A lower bound worked in full for NPN with N1–P–N2 at 105°, (5e, 4o)

The model geometry is linear, with these bond lengths in Å: each P–N 1.54. From there the angle N1–P–N2 is set to 105°. H is the Coulomb Hamiltonian of 5 electrons in the 4 natural orbitals of a ²A₂ CASSCF/def2-SVP solution, with 12 inner orbitals (7 a₁, 1 b₁, 4 b₂) kept full.

Orbitals (C2v labels; main atomic weights):
1 (b₂): nonbonding; N 2s 73%, N 2p 26%
2 (b₁): π(P–N); P 3p 50%, N 2p 49%
3 (a₂): nonbonding π; N 2p 98%
4 (b₁): π*(P–N); N 2p 51%, P 3p 49%

With E_pq = Σ_σ a†_pσ a_qσ, and leaving out the constant energy of the nuclei and inner orbitals, H = Σ h_pq E_pq + ½ Σ (pq|rs)(E_pq E_rs − δ_qr E_ps). The integrals below, rounded to whole millihartrees (mEh), define this finite model, whose lower bounds say nothing about the continuum. Those not related to them by permutation symmetry are zero.
h₁₁ = −2225, h₂₂ = −1828, h₃₃ = −1833, h₄₄ = −1514, h₂₄ = −168
(11|11) = 464, (22|22) = 378, (33|33) = 444, (44|44) = 385, (11|22) = 334, (11|33) = 411, (11|44) = 351, (22|33) = 375, (22|44) = 372, (33|44) = 381
(12|12) = 23, (13|13) = 52, (14|14) = 33, (23|23) = 128, (24|24) = 83, (34|34) = 124
(11|24) = 85, (12|14) = 26, (22|24) = 3, (23|34) = 118, (24|33) = 80, (24|44) = 11

Enclose its lowest doublet energy E by a trial state and a certificate short enough to check.

Energy bounds are rounded outwards (lower ones down, upper ones up), and floors on eigenvalues and the certificate's constant are rounded down. Gaps come from the printed energies.

The determinant Φ with occupations |2210⟩ has E₀ = 2h₁₁ + 2h₂₂ + h₃₃ + (11|11) + (22|22) + 4(11|22) + 2(11|33) + 2(22|33) − 2(12|12) − (13|13) − (23|23) = −6415. These orthogonal functions have its spin:
E₄₃E₃₂Φ, with squared norm 2 and coupling to Φ h₂₄ + 2(11|24) − (12|14) + (22|24) + (23|34) + (24|33) = 177
E₄₂²Φ/2, with coupling to Φ (24|24) = 83, lies −2h₂₂ + 2h₄₄ − (22|22) + (44|44) − 4(11|22) + 4(11|44) − 2(22|33) + 2(33|44) + 2(12|12) − 2(14|14) + (23|23) − (34|34) = 699 above it
On Φ and these, H − E₀ has the lower triangle [0; 177, 969; 83, −169, 699]. The coefficients 1, −0.19, −0.15 give E ≤ −6415 − 51.0846/1.0947 ≤ −6461.66. Full CI, which is numerically exact, gives E ≤ −6472.490, so the correlation energy E₀ − E is 57.490 mEh.

On 5 electrons, H is a sum over pairs of K = (h + h′)/4 + v, where h and h′ act on the pair's two electrons and v is their repulsion. A doublet has on average 4 singlet and 6 triplet pairs. Each costs at least K's lowest eigenvalue for its spin (the D condition). The normalized pair 11 has 2×(−2225)/4 + 464 = −648.5, and 12 has (−2225 − 1828)/4 + 334 ± 23. Here are K's blocks, as rounded lower triangles, each with a floor on its eigenvalues that was proved by exact elimination.
Singlet 11, 22, 24, 33, 44: [−648.5; 23.0, −536.0; 36.8, −55.2, −380.5; 52.0, 128.0, 166.9, −472.5; 33.0, 83.0, −43.8, 124.0, −372.0] ≥ −716.2
Singlet 12, 14: [−656.3; 69.0, −550.8] ≥ −690.5
Singlet 13: −551.5
Singlet 23, 34: [−412.3; 156.0, −331.8] ≥ −533.2
Triplet 12, 14: [−702.3; 17.0, −616.8] ≥ −705.6
Triplet 13: −655.5
Triplet 23, 34: [−668.3; 80.0, −579.8] ≥ −715.5
Triplet 24: −546.5
So E ≥ −4×716.2 − 6×715.5 = −7157.8, a gap of 1192% of the correlation energy.

Holes give the Q condition. The full shell has the Fock elements F₁₁ = −2225 + 464 + 2×334 − 23 + 2×411 − 52 + 2×351 − 33 = 323, F₂₂ = −1828 + 378 + 2×334 − 23 + 2×375 − 128 + 2×372 − 83 = 478, F₃₃ = −1833 + 444 + 2×411 − 52 + 2×375 − 128 + 2×381 − 124 = 641, F₄₄ = −1514 + 385 + 2×351 − 33 + 2×372 − 83 + 2×381 − 124 = 839 and F₂₄ = 32, and the energy tr(h + F) = −5119. Its 3 holes have −F for h and the same repulsion, and form 1.5 singlet and 1.5 triplet pairs.
Singlet 11, 22, 24, 33, 44: [141.0; 23.0, −100.0; 36.8, −18.4, −203.5; 52.0, 128.0, 166.9, −197.0; 33.0, 83.0, −7.1, 124.0, −454.0] ≥ −523.1
Singlet 12, 14: [−43.5; 95.0, −197.0] ≥ −242.4
Singlet 13: −19.0
Singlet 23, 34: [−56.5; 182.0, −235.0] ≥ −348.5
Triplet 12, 14: [−89.5; 43.0, −263.0] ≥ −273.1
Triplet 13: −123.0
Triplet 23, 34: [−312.5; 54.0, −483.0] ≥ −498.7
Triplet 24: −369.5
So E ≥ −5119 − 1.5×523.1 − 1.5×498.7 = −6651.7, a gap of 312%.

Subtracting squares first does better. Let γ_pq = ⟨E_pq⟩ and Γ_pq,rs = Σ_στ ⟨a†_pσ a†_qτ a_sτ a_rσ⟩ = Γ_qp,sr = Γ_rs,pq in a real state, so that ⟨H⟩ = Σ h_pq γ_pq + ½ Σ (pr|qs) Γ_pq,rs. ‖B‖² is ⟨B†B⟩ summed over any spin components, P†_pq = a†_p↑a†_q↓ + a†_q↑a†_p↓ (one term if p = q), and T†_pq creates a normalized triplet pair.
s₁ = ‖E₂₃ + 0.77E₃₄ + 0.37E₃₂ + 0.31E₄₃‖² = 0.1369γ₂₂ + 1.0961γ₃₃ + 0.5929γ₄₄ + 0.5698γ₂₄ + 1.1369Γ₂₃,₃₂ + 0.689Γ₃₄,₄₃ + 0.74Γ₂₂,₃₃ + 1.1898Γ₂₃,₃₄ + 1.7694Γ₂₄,₃₃ + 0.4774Γ₃₃,₄₄
s₂ = ‖P†₂₂ − 0.28P†₂₄ + 0.16P†₄₄‖² = 1.1824 − 1.0784γ₂₂ − 0.104γ₄₄ + 0.6496γ₂₄ + 0.5Γ₂₂,₂₂ + 0.0784Γ₂₄,₂₄ + 0.0784Γ₂₄,₄₂ + 0.0128Γ₄₄,₄₄ − 0.56Γ₂₂,₂₄ + 0.16Γ₂₂,₄₄ − 0.0896Γ₂₄,₄₄
s₃ = ‖T†₁₄ + 0.04T†₁₂‖² = 3.0048 − 1.5024γ₁₁ − 0.0024γ₂₂ − 1.5γ₄₄ − 0.12γ₂₄ + 0.0008Γ₁₂,₁₂ − 0.0008Γ₁₂,₂₁ + 0.5Γ₁₄,₁₄ − 0.5Γ₁₄,₄₁ + 0.04Γ₁₂,₁₄ − 0.04Γ₁₂,₄₁
s₄ = ‖P†₁₃‖² = 2 − γ₁₁ − γ₃₃ + Γ₁₃,₁₃ + Γ₁₃,₃₁
s₅ = ‖P†₁₄ + 0.48P†₁₂‖² = 2.4608 − 1.2304γ₁₁ − 0.2304γ₂₂ − γ₄₄ − 0.96γ₂₄ + 0.2304Γ₁₂,₁₂ + 0.2304Γ₁₂,₂₁ + Γ₁₄,₁₄ + Γ₁₄,₄₁ + 0.96Γ₁₂,₁₄ + 0.96Γ₁₂,₄₁
s₆ = ‖P†₁₁ + 0.19P†₂₄ + 0.05P†₄₄‖² = 1.0747 − γ₁₁ − 0.0361γ₂₂ − 0.0386γ₄₄ − 0.019γ₂₄ + 0.5Γ₁₁,₁₁ + 0.0361Γ₂₄,₂₄ + 0.0361Γ₂₄,₄₂ + 0.00125Γ₄₄,₄₄ + 0.38Γ₁₁,₂₄ + 0.05Γ₁₁,₄₄ + 0.019Γ₂₄,₄₄
s₇ = ‖P†₁₂ − 0.48P†₁₄‖² = 2.4608 − 1.2304γ₁₁ − γ₂₂ − 0.2304γ₄₄ + 0.96γ₂₄ + Γ₁₂,₁₂ + Γ₁₂,₂₁ + 0.2304Γ₁₄,₁₄ + 0.2304Γ₁₄,₄₁ − 0.96Γ₁₂,₁₄ − 0.96Γ₁₂,₄₁
s₈ = ‖P†₁₁ + 0.23P†₃₃ + 0.05P†₄₄‖² = 1.0554 − γ₁₁ − 0.0529γ₃₃ − 0.0025γ₄₄ + 0.5Γ₁₁,₁₁ + 0.02645Γ₃₃,₃₃ + 0.00125Γ₄₄,₄₄ + 0.23Γ₁₁,₃₃ + 0.05Γ₁₁,₄₄ + 0.0115Γ₃₃,₄₄
s₉ = ‖P†₁₁ + 0.68P†₂₂ + 0.17P†₄₄‖² = 1.4913 − γ₁₁ − 0.4624γ₂₂ − 0.0289γ₄₄ + 0.5Γ₁₁,₁₁ + 0.2312Γ₂₂,₂₂ + 0.01445Γ₄₄,₄₄ + 0.68Γ₁₁,₂₂ + 0.17Γ₁₁,₄₄ + 0.1156Γ₂₂,₄₄
s₁₀ = ‖T†₁₂ − 0.04T†₁₄‖² = 3.0048 − 1.5024γ₁₁ − 1.5γ₂₂ − 0.0024γ₄₄ + 0.12γ₂₄ + 0.5Γ₁₂,₁₂ − 0.5Γ₁₂,₂₁ + 0.0008Γ₁₄,₁₄ − 0.0008Γ₁₄,₄₁ − 0.04Γ₁₂,₁₄ + 0.04Γ₁₂,₄₁

In ⟨H⟩ − 158s₁ − 136s₂ − 112s₃ − 111.3s₄ − 131.3s₅ − 133s₆ − 74s₇ − 219s₈ − 31s₉ − 44s₁₀, these coefficients change:
constant: −1.1824×136 − 3.0048×112 − 2×111.3 − 2.4608×131.3 − 1.0747×133 − 2.4608×74 − 1.0554×219 − 1.4913×31 − 3.0048×44 ≥ −1777.66
γ₁₁: −2225 + 1.5024×112 + 111.3 + 1.2304×131.3 + 133 + 1.2304×74 + 219 + 31 + 1.5024×44 ≈ −1243.72
γ₂₂: −1828 − 0.1369×158 + 1.0784×136 + 0.0024×112 + 0.2304×131.3 + 0.0361×133 + 74 + 0.4624×31 + 1.5×44 ≈ −1513.31
γ₃₃: −1833 − 1.0961×158 + 111.3 + 0.0529×219 ≈ −1883.3
γ₄₄: −1514 − 0.5929×158 + 0.104×136 + 1.5×112 + 131.3 + 0.0386×133 + 0.2304×74 + 0.0025×219 + 0.0289×31 + 0.0024×44 ≈ −1270.5
γ₂₄: −336 − 0.5698×158 − 0.6496×136 + 0.12×112 + 0.96×131.3 + 0.019×133 − 0.96×74 − 0.12×44 ≈ −448.68
Γ₁₁,₁₁: 232 − 0.5×133 − 0.5×219 − 0.5×31 = 40.5
Γ₁₂,₁₂: 334 − 0.0008×112 − 0.2304×131.3 − 74 − 0.5×44 ≈ 207.66
Γ₁₂,₂₁: 23 + 0.0008×112 − 0.2304×131.3 − 74 + 0.5×44 ≈ −59.16
Γ₁₃,₁₃: 411 − 111.3 = 299.7
Γ₁₃,₃₁: 52 − 111.3 = −59.3
Γ₁₄,₁₄: 351 − 0.5×112 − 131.3 − 0.2304×74 − 0.0008×44 ≈ 146.62
Γ₁₄,₄₁: 33 + 0.5×112 − 131.3 − 0.2304×74 + 0.0008×44 ≈ −59.31
Γ₂₂,₂₂: 189 − 0.5×136 − 0.2312×31 ≈ 113.83
Γ₂₃,₃₂: 128 − 1.1369×158 ≈ −51.63
Γ₂₄,₂₄: 372 − 0.0784×136 − 0.0361×133 ≈ 356.54
Γ₂₄,₄₂: 83 − 0.0784×136 − 0.0361×133 ≈ 67.54
Γ₃₃,₃₃: 222 − 0.02645×219 ≈ 216.21
Γ₃₄,₄₃: 124 − 0.689×158 ≈ 15.14
Γ₄₄,₄₄: 192.5 − 0.0128×136 − 0.00125×133 − 0.00125×219 − 0.01445×31 ≈ 189.87
Γ₁₁,₂₂: 23 − 0.68×31 = 1.92
Γ₁₁,₂₄: 52 − 0.38×133 = 1.46
Γ₁₁,₃₃: 52 − 0.23×219 = 1.63
Γ₁₁,₄₄: 33 − 0.05×133 − 0.05×219 − 0.17×31 = 10.13
Γ₁₂,₁₄: 170 − 0.04×112 − 0.96×131.3 + 0.96×74 + 0.04×44 ≈ 112.27
Γ₁₂,₄₁: 52 + 0.04×112 − 0.96×131.3 + 0.96×74 − 0.04×44 ≈ −0.29
Γ₂₂,₂₄: 6 + 0.56×136 = 82.16
Γ₂₂,₃₃: 128 − 0.74×158 = 11.08
Γ₂₂,₄₄: 83 − 0.16×136 − 0.1156×31 ≈ 57.66
Γ₂₃,₃₄: 236 − 1.1898×158 ≈ 48.01
Γ₂₄,₃₃: 236 − 1.7694×158 ≈ −43.57
Γ₂₄,₄₄: 22 + 0.0896×136 − 0.019×133 ≈ 31.66
Γ₃₃,₄₄: 124 − 0.4774×158 − 0.0115×219 ≈ 46.05
Sharing each, unrounded, among its equal moments gives new integrals, and a new K.
Singlet 11, 22, 24, 33, 44: [−540.86; 1.92, −528.99; 1.03, −21.22, −271.88; 1.63, 11.08, −30.81, −509.23; 10.13, 57.66, −56.93, 46.05, −255.51] ≥ −541.27
Singlet 12, 14: [−540.76; −0.09, −541.26] ≥ −541.28
Singlet 13: at least −541.36
Singlet 23, 34: [−525.78; 47.92, −392.31] ≥ −541.21
Triplet 12, 14: [−422.44; 0.20, −422.63] ≥ −422.76
Triplet 13: at least −422.76
Triplet 23, 34: [−422.52; 0.09, −422.59] ≥ −422.66
Triplet 24: at least −406.96
So E ≥ −1777.66 − 4×541.36 − 6×422.76 = −6479.66, a gap of 12%, and with the short trial state −6479.66 ≤ E ≤ −6461.66.

What each square buys, with the weights optimized afresh each time:
square | E ≥ with those up to it | E ≥ with all but it
s₁ | −6997 | −7122
s₂ | −6840 | −6595.4
s₃ | −6777 | −6634.1
s₄ | −6752 | −6626.5
s₅ | −6719 | −6674
s₆ | −6671.6 | −6509.4
s₇ | −6573.4 | −6649.6
s₈ | −6543.6 | −6570.4
s₉ | −6518.3 | −6522.1
s₁₀ | −6478.9 | −6518.3

A semidefinite program over all squares of aa, a†a† and a†a (DQG) certifies −6473.520 (a gap of 1.8%, in 0.02 s). Adding T1 and T2′, the sums of two squares of cubic operators whose three-electron terms cancel, gives −6472.491 (exact but for rounding).